Order of two Bloch levels at Γ in a centred rectangular lattice with plane group c2mm

A particle in the infinite continuum has H = −∇² + V, with

V = 0.3 C₁ + 0.2 C₂
C₁ = cos x cos y
C₂ = cos 2x

The coordinates are the phases bᵢ·r of the conventional cell's reciprocal basis, so ∇² = ∂x² + 0.75∂y², with energies in units of ħ²b₁²/2m. Reciprocal vectors G = (h, j) have integer entries with h + j even, and |G|² = h² + 0.75j².

At Bloch vector k = (0, 0), sector A is even under (x, y) → (−x, y), and odd under (x, −y). Sector B is odd under (−x, y) and (x, −y). Bound their lowest levels, E_A and E_B, and Δ = E_B − E_A.

Bounds and percentage ranges are rounded outwards (lower limits down, upper ones up). Percentages, and bounds on Δ for this V, come from the printed numbers.

Term by term V ≥ −(0.3×1 + 0.2×1) = −0.5, and subdividing the cell proves V ≥ v = −0.257.

Sector A has symmetrized waves of kinetic energy 1.75, 3, 7, …, of which five are needed.

function | kinetic energy t | mean square
f₁ = cos x sin y | 1.75 | 1/4
f₂ = sin 2y | 3 | 1/2
f₃ = cos 2x sin 2y | 7 | 1/4
f₄ = cos x sin 3y | 7.75 | 1/4
f₅ = cos 3x sin y | 9.75 | 1/4

C₁f₁ = (1/4) f₂ + (1/4) f₃
C₂f₁ = (1/2) f₁ + (1/2) f₅
Vf₁ = 0.1 f₁ + 0.075 f₂ + 0.075 f₃ + 0.1 f₅
C₁f₂ = (1/2) f₁ + (1/2) f₄
C₂f₂ = f₃
Vf₂ = 0.15 f₁ + 0.2 f₃ + 0.15 f₄

So f₁ has energy θ = 1.75 + 0.1 = 1.85, and squared couplings (after normalization) w₂ = 0.075²×2 = 0.01125, w₃ = 0.075² = 0.005625 and w₅ = 0.1² = 0.01. Orthogonal to f₁ and f₂, H ≥ t + v ≥ 7 − 0.257 = 6.743. So E = 1.8381 is a lower bound if the Schur complement of H − E on f₁ and f₂ is nonnegative. Each other function lowers that by at most the product of its couplings over t + v − E, which leaves 1/4 × [[a, b], [b, c]], with
a = 0.0119 − 0.005625/4.9049 − 0.01/7.6549 ≥ 0.00944
c = 2.3238 − 0.04/4.9049 − 0.0225/5.6549 ≥ 2.31166
|b| = |0.15 − 0.015/4.9049| ≤ 0.14695
As a > 0 and ac ≥ b², E_A ≥ 1.8381. From above, f₁ + u f₂ has energy (1.85 + 0.3 u + 6 u²)/(1 + 2 u²), and u = −0.065 gives E_A ≤ 1.8403.

Sector B starts at t = 1.75, 7, 7.75, …, of which five are needed.

function | t | mean square
g₁ = sin x sin y | 1.75 | 1/4
g₂ = sin 2x sin 2y | 7 | 1/4
g₃ = sin 3x sin y | 9.75 | 1/4
g₄ = sin 4x sin 2y | 19 | 1/4
g₅ = sin 5x sin y | 25.75 | 1/4

C₁g₁ = (1/4) g₂
C₂g₁ = −(1/2) g₁ + (1/2) g₃
Vg₁ = −0.1 g₁ + 0.075 g₂ + 0.1 g₃
C₁g₃ = (1/4) g₂ + (1/4) g₄
C₂g₃ = (1/2) g₁ + (1/2) g₅
Vg₃ = 0.1 g₁ + 0.075 g₂ + 0.075 g₄ + 0.1 g₅

Here θ = 1.75 − 0.1 = 1.65, and w₂ = 0.075² = 0.005625 and w₃ = 0.1² = 0.01. Keeping g₁ and g₃, with E = 1.6476 below 7 − 0.257:
a = 0.0024 − 0.005625/5.0954 ≥ 0.00129
c = 8.1024 − 0.005625/5.0954 − 0.005625/17.0954 − 0.01/23.8454 ≥ 8.10054
|b| = |0.1 − 0.005625/5.0954| ≤ 0.0989
As a > 0 and ac ≥ b², E_B ≥ 1.6476. From above, g₁ + u g₃ has energy (1.65 + 0.2 u + 9.75 u²)/(1 + u²), and u = −0.012 gives E_B ≤ 1.6488.

So far −0.1927 ≤ Δ ≤ −0.1893, which already puts B lower. Now let P project on a sector's n functions of least kinetic energy, listed above or not. Ritz's upper bound ignores the rest. Schur's lower bound keeps the couplings to them, but lowers V to −0.257 among them. Aronszajn's lowers W = V + 0.257 ≥ 0 to WP(PWP)⁻¹PW, and also bounds the second level, which Temple's inequality needs.

sector | n | Ritz (upper) | Schur | Aronszajn | Temple | (upper − best lower)/splitting | time
A | 1 | 1.850 | 1.835 | 1.835 | 1.821 | 7.9% | 3 ms
A | 3 | 1.8396 | 1.8382 | 1.8382 | 1.8310 | 0.73% | 3 ms
A | 7 | 1.83830705 | 1.83830671 | 1.83830671 | 1.83830183 | 0.00018% | 3 ms
B | 1 | 1.6500 | 1.6476 | 1.6476 | 1.6469 | 1.3% | 3 ms
B | 3 | 1.6490 | 1.6477 | 1.6477 | 1.6471 | 0.68% | 3 ms
B | 7 | 1.64773992 | 1.64773984 | 1.64773984 | 1.64773963 | 4.2×10⁻⁵% | 3 ms

Hence −0.19056721 ≤ Δ ≤ −0.19056679, and B is lower. Among all the levels at this k (uncertified), E_A is band 4 and E_B is band 3.

First-order perturbation theory gives Δ = −0.2. Second order gives 1.85 − 0.01125/1.25 − 0.005625/5.25 − 0.01/8 ≈ 1.8386786 for A, which is provably too high, by 0.19% to 0.20% of |Δ|. For B it gives 1.65 − 0.005625/5.25 − 0.01/8 ≈ 1.6476786, which is provably too low, by about 0.032% of |Δ|.

By Hellmann–Feynman, ⟨C⟩ is a level's slope in that term's amplitude. The means in the converged states are uncertified, and the last column is proved.

term | mean in f₁ | in state A | in g₁ | in state B | Δ without the term
C₁ | 0 | −0.07 | 0 | −0.01 | [−0.200, −0.199]
C₂ | 1/2 | 0.48 | −1/2 | −0.51 | [0.00894, 0.00895]

Removing C₂ reverses the order.